Bottom of the lowest band, from local energies, in a hexagonal lattice with space group P312

A particle in the infinite continuum has H = −∇² + V, where

V = −C₁ + 0.5 C₂
C₁ = sin x − sin y − sin(x − y)
C₂ = cos(2x − y + z) + cos(x − 2y − z) + cos(x + y − z)

The coordinates are the phases bᵢ·r of the cell's reciprocal basis, so ∇² = ∂x² + ∂x∂y + ∂y² + 0.5∂z², with energies in units of ħ²b₁²/2m. Reciprocal vectors G = (h, j, l) have integer entries, and |G|² = h² + hj + j² + 0.5l². Bound the least energy E₀, which is measured from V's mean.

Bounds are rounded outwards (lower ones down, upper ones up). Percentages come from the printed numbers.

Term by term V ≥ −(1×3 + 0.5×3) = −4.5, and subdividing the cell proves V ≥ v = −4.1. To improve on E₀ ≥ −4.1, write H = (∇ + ∇S)†·(∇ + ∇S) + ε, with S real and periodic. Here ε = V + ∇²S − |∇S|² is the local energy of exp(−S). The first term is nonnegative and annihilates exp(−S), so min ε ≤ E₀ ≤ max ε (Barta).

Build S from C₁ and C₂. Each symmetrized wave C below has −∇²C = tC, so its coefficient in ∇Cᵢ·∇Cⱼ is that in CᵢCⱼ times (tᵢ + tⱼ − t)/2.

wave | t | size at most
C₁ | 1 | 3
C₂ | 3.5 | 3
C₃ = cos x + cos y + cos(x − y) | 1 | 3
C₄ = [sin x − sin y − sin(x − y)] cos z | 1.5 | 3
C₅ = cos(2x − y) + cos(x − 2y) + cos(x + y) | 3 | 3
C₆ = cos 2x + cos 2y + cos(2x − 2y) | 4 | 3
C₇ = [sin 2x − sin 2y − sin(2x − 2y)] cos z | 4.5 | 3
C₈ = cos(2x − y − 2z) + cos(x − 2y + 2z) + cos(x + y + 2z) | 5 | 3
C₉ = sin(3x − 2y + z) − sin(3x − y + z) + sin(2x − 3y − z) − sin(2x + y − z) − sin(x − 3y − z) + sin(x + 2y − z) | 7.5 | 6
C₁₀ = cos 3x + cos 3y + cos(3x − 3y) | 9 | 3
C₁₁ = cos(4x − 2y + 2z) + cos(2x − 4y − 2z) + cos(2x + 2y − 2z) | 14 | 3

C₁² = 3/2 − C₃ + C₅ − (1/2) C₆, so |∇C₁|² = 3/2 − (1/2) C₃ − (1/2) C₅ + (1/2) C₆
C₁C₂ = C₄ − C₇ − (1/2) C₉, so ∇C₁·∇C₂ = (3/2) C₄ + (3/4) C₉
C₂² = 3/2 + C₈ + C₁₀ + (1/2) C₁₁, so |∇C₂|² = 21/4 + C₈ − C₁₀ − (7/4) C₁₁

For S = s₁C₁ + s₂C₂, ε has mean −1.5 s₁² − 5.25 s₂², and its terms include C₁ times −1 − s₁ and C₂ times 0.5 − 3.5 s₂.

The coefficients −1 and 1/7 would make ∇²S cancel V. Tuned for a term-by-term estimate, S = −0.036 C₁ + 0.14 C₂ gives
ε = −0.104844 − 0.964 C₁ + 0.01 C₂ + 0.000648 C₃ + 0.01512 C₄ + 0.000648 C₅ − 0.000648 C₆ − 0.0196 C₈ + 0.00756 C₉ + 0.0196 C₁₀ + 0.0343 C₁₁.
The waves add up to at most 3.240 in size, so E₀ ≥ −3.35.

Tuned for the true minimum, S = −0.49 C₁ + 0.091 C₂ gives
ε = −0.40362525 − 0.51 C₁ + 0.1815 C₂ + 0.12005 C₃ + 0.13377 C₄ + 0.12005 C₅ − 0.12005 C₆ − 0.008281 C₈ + 0.066885 C₉ + 0.008281 C₁₀ + 0.01449175 C₁₁.
Subdivision proves −2.04 ≤ ε ≤ 1.9 everywhere.

Since min ε is concave in S, it can be maximized numerically, and then proved by subdivision. The listed waves join S in order of their terms' sizes in the last ε above. The shortfall is measured from the upper end of −1.3960 ≤ E₀ ≤ −1.3959, which Ritz's method and a Schur complement give in 479 fully symmetric functions (the ground state is positive, so it has that symmetry).

waves in S | rounded coefficients of C₁, C₂ | E₀ ≥ | relative shortfall | time
C₁ and C₂ | −0.49, 0.092 | −2.035 | 46% | 66 ms
+ C₄, C₉ | −0.42, 0.14 | −1.743 | 25% | 0.3 s
+ C₃, C₅, C₆ | −0.51, 0.065 | −1.589 | 14% | 1.3 s
+ C₇, C₈, C₁₀, C₁₁ | −0.47, 0.084 | −1.560 | 12% | 0.7 s
+ 11 more from the previous row's ε | −0.70, 0.10 | −1.460 | 4.6% | 0.97 s
+ 22 more from the previous row's ε | −0.72, 0.100 | −1.428 | 2.3% | 2.4 s

Add one wave to C₁ and C₂ and optimize again, for six of the nine others. C₃ with a rounded coefficient of 0.23 gives E₀ ≥ −1.887 (removing 23% of the shortfall), C₄ with 0.24 gives −1.795 (38%), C₅ with 0.088 gives −1.974 (9.5%), C₆ with −0.033 gives −1.871 (26%), C₉ with 0.015 gives −1.802 (36%) and C₁₁ with 0.0065 gives −1.951 (13%).

Second-order perturbation theory gives −1²×(3/2)/1 − 0.5²×(3/2)/3.5 ≈ −1.607, which is provably too low, by about 15% of |E₀|.